Levels of the log-cosh potential, bounded by its classical partition function

In the continuum in three dimensions, H = −∇² + V(r) (ħ = 1, mass ½), with V(r) = 0.5 ln(cosh(r)). Bound the lowest level E for ℓ = 0, 1, 2, 3, 4, 7 and 9, from integrals of the Boltzmann factor e^(−tV). Errors, in brackets, are relative to the kinetic energy.

Bounds are rounded outwards (lower ones down, upper ones up). Errors come from the printed numbers, unless stated otherwise.

Dividing out r^ℓ makes each of these levels a ground state in D = 3 + 2ℓ dimensions. There the classical partition function is Z = cJ/t^(D/2), with J = ∫r^(D−1) e^(−tV) dr and c = 2^(1−D)/Γ(D/2). Golden–Thompson gives e^(−tE) ≤ Z for every t (Symanzik's bound). One can instead bound the kinetic energy by the density's entropy (log-Sobolev), and then use Gibbs' variational principle. That raises the bound to E ≥ (D ln(e/2) − ln Z)/t, which is exact for an oscillator. For comparison, Hardy's inequality gives E ≥ min[V + 0.25(D − 2)²/r²]. From above, ψ = e^(−tV/2) has the energy ⟨V⟩ + 0.25t²⟨V′²⟩, where V′ = 0.5 sinh(r)/cosh(r). Integrals are enclosed in interval arithmetic, and errors are measured from the middle of a validated node count's interval.

For ℓ = 0, D = 3, c = 1/(2√π) and 1.1530 < E < 1.1531, with a kinetic energy near 0.474.
- Hardy's inequality gives the minimum of V + 0.25/r², at r ≈ 1.1, so E ≥ 0.462 (146%).
- Symanzik, at t = 4: J ≈ 0.8225 and ln Z ≈ −3.540, so E ≥ 0.885 (57%).
- Log-Sobolev, at t = 3.2: J ≈ 1.3218, so tE is at least about 0.9206 + 2.7312, and E ≥ 1.141 (2.5%). Numerically, Gibbs' step causes 80% of the unrounded error.
- The trial state, at t = 3.2: ⟨V⟩ ≈ 0.6806 and ⟨V′²⟩ ≈ 0.200693, so E ≤ 1.195 (8.9%).

The log-Sobolev bound in the other sectors:
ℓ | c | t | J | ln Z | lower
1 | 1/(12√π) | 3.6 | 4.2583 | −4.8107 | 1.762 (2.3%)
2 | 1/(120√π) | 4 | 22.175 | −7.1129 | 2.315 (1.9%)
3 | 1/(1680√π) | 4.3 | 181.29 | −9.3626 | 2.819 (1.6%)
4 | 1/(30240√π) | 4.5 | 2302.5 | −11.4200 | 3.287 (1.4%)
7 | 1/(518918400√π) | 5.2 | 1.1186×10⁷ | −18.4230 | 4.546 (0.88%)
9 | 1/(670442572800√π) | 5.6 | 6.8972×10⁹ | −23.2382 | 5.300 (0.74%)

The other two lower bounds, the trial state's upper bound, and the true level with its uncertified kinetic energy:
ℓ | Hardy | Symanzik | trial state | E between | ⟨T⟩
1 | 1.221 (80%) | 1.381 (57%) | 1.833 (7.9%) | 1.7778 and 1.7779 | 0.699
2 | 1.847 (55%) | 1.826 (57%) | 2.391 (6.7%) | 2.3316 and 2.3317 | 0.889
3 | 2.39 (42%) | 2.23 (57%) | 2.896 (5.7%) | 2.8359 and 2.8360 | 1.06
4 | 2.89 (34%) | 2.61 (57%) | 3.362 (4.8%) | 3.3039 and 3.3040 | 1.22
7 | 4.21 (21%) | 3.64 (56%) | 4.613 (3.2%) | 4.5604 and 4.5605 | 1.64
9 | 4.99 (17%) | 4.25 (56%) | 5.363 (2.6%) | 5.3140 and 5.3141 | 1.89

Hardy beats Symanzik for ℓ = 2, 3, 4, 7 and 9, but never beats log-Sobolev here.